When do the charges 4 and −5 bind the state (0,1,2)?

An electron in ℝ³ has H = −½Δ − 4/r_A + 5/r_B in atomic units, with A and B fixed R apart. In ξ = (r_A+r_B)/R and η = (r_B−r_A)/R, that state has axial angular momentum m = 2, no node in ξ and one node in η. We enclose the critical distance R* beyond which its energy E is negative.

Bounds are rounded outwards (lower ones down, upper ones up). Gaps and percentages come from the printed bounds, and the last table's shares are rounded down.

Far apart it is A's n = 4 parabolic state with n₁ = 0 and n₂ = 1, and E ≈ −1/2 + 5/R + 15/(2R²), whose first two terms cancel at R = 10. By scaling, a level once bound stays so as R grows. At zero energy, 2r_Ar_B·H splits into X = −∂(ξ²−1)∂ + 4/(ξ²−1) + Rξ and Y = −∂(1−η²)∂ + 4/(1−η²) − 9Rη. The state is bound exactly when X's lowest eigenvalue α and Y's second β have α + β < 0.
Put κ² = 2R and x = κ(ξ−1). Expand in Laguerre functions, f = x e^(−x/2) Σ cₖLₖ⁽²⁾(x), whose squared norms go as the binomials C(k+2,2). X is the diagonal κ(2k+3) + κ²/2 + ¼, plus D†D with D = x d/dx + ½, minus 2κ/(x+2κ). D†D is a sum of squares, Σ ¼C(k+2,2)[k·cₖ₋₁ − (k+3)cₖ₊₁]². The last term is −1 plus more squares, since f²x/(x+2κ) is the minimum of (f−d)² + xd²/(2κ) over a second series d with coefficients dₖ. On series Σ (2l+1)uₗPₗ⁽²⁾(η) of associated Legendre functions, Y has the form Σ C(l+2,4)[(2l+1)(l²+l−9R)uₗ² + 9R(l+3)(uₗ−uₗ₊₁)²]. Dropping squares lowers every eigenvalue, setting coefficients to zero raises it, and the negative pivots of Gaussian elimination count a form's negative eigenvalues. Forms are shown rounded, but their pivots come from the exact ones.

Take κ = 4.3, so R = 9.245, and drop the squares that reach k ≥ 3 or l ≥ 11. X − 21 leaves a tail ≥ 26.1 and
0.395c₀² + 26.99c₁² + 105.6c₂² + 0.25(3c₁)² + 0.75(c₀ − 4c₂)² + (c₀ − d₀)² + 3(c₁ − d₁)² + 6(c₂ − d₂)² + 0.3488(d₀ − d₁)² + 1.395(d₁ − d₂)²,
with the pivots 1.35 (d₀), 1.40 (c₀), 4.61 (d₁), 30.3 (c₁), 6.95 (d₂), 112 (c₂), so α ≥ 21. Y + 21 leaves a tail ≥ 69.7 and this matrix:
l | diagonal | to l+1 | pivot
2 | 135 | −416.0 | 135
3 | 1155 | −2496 | −127
4 | 5535 | −8737 | 54577
5 | 19635 | −23297 | 18236
6 | 57330 | −52419 | 27567
7 | 145530 | −104838 | 45855
8 | 332010 | −192204 | 92317
9 | 695970 | −329492 | 295801
10 | 826321 | – | 459301
With one negative pivot, β ≥ −21, so R* ≥ 9.245.

Take κ = 4.5, so R = 10.125, and zero the coefficients with k ≥ 3 or l ≥ 11. X − 25 leaves the form
−2.125c₀² + 20.63c₁² + 95.25c₂² + 0.25(3c₁)² + 0.75(c₀ − 4c₂)² + 1.5(2c₁)² + 2.5(3c₂)² + (c₀ − d₀)² + 3(c₁ − d₁)² + 6(c₂ − d₂)² + 0.3333(d₀ − d₁)² + 1.333(d₁ − d₂)² + 3.333d₂²,
with the pivots 1.33 (d₀), −1.13 (c₀), 4.64 (d₁), 29.9 (c₁), 10.3 (d₂), 140 (c₂), so α < 25. Y + 25 leaves this matrix:
l | diagonal | to l+1 | pivot
2 | 155 | −455.6 | 155
3 | 1295 | −2734 | −44.3
4 | 6075 | −9568 | 174710
5 | 21175 | −25515 | 20651
6 | 60970 | −57409 | 29445
7 | 153090 | −114818 | 41162
8 | 346290 | −210499 | 26016
9 | 721050 | −360855 | −982110
10 | 1403325 | – | 1.54×10⁶
With 2 negative pivots, β < −25, so R* < 10.125.

With R tuned, longer cuts close in on R*:
Laguerre terms | Legendre terms | R* ≥ | R* < | gap/R* | time
2 | 3 | 4.86 | none | – | 10 ms
2 | 5 | 7.0 | 13.2 | 64% | 20 ms
2 | 7 | 8.80 | 9.88 | 11% | 10 ms
2 | 9 | 9.49 | 9.71 | 2.3% | 10 ms
3 | 9 | 9.664 | 9.691 | 0.28% | 10 ms
3 | 11 | 9.6828 | 9.6871 | 0.044% | 20 ms
4 | 11 | 9.6834 | 9.6870 | 0.037% | 30 ms
6 | 11 | 9.68643 | 9.68663 | 0.0021% | 30 ms
9 | 13 | 9.68659908 | 9.68659939 | 3.2×10⁻⁶% | 50 ms
The estimate 10 was 3.2% too large.

Past 9.69, separation at E < 0 encloses the energy:
R | E | share of −1/2, at least | large-R series
11 | [−0.0437, −0.0436] | 8.7% | 0.0165
13 | [−0.104, −0.103] | 20% | −0.0710
15 | [−0.153, −0.152] | 30% | −0.133
19 | [−0.225, −0.224] | 44% | −0.216
29 | [−0.321, −0.320] | 64% | −0.319
48 | [−0.393, −0.392] | 78% | −0.393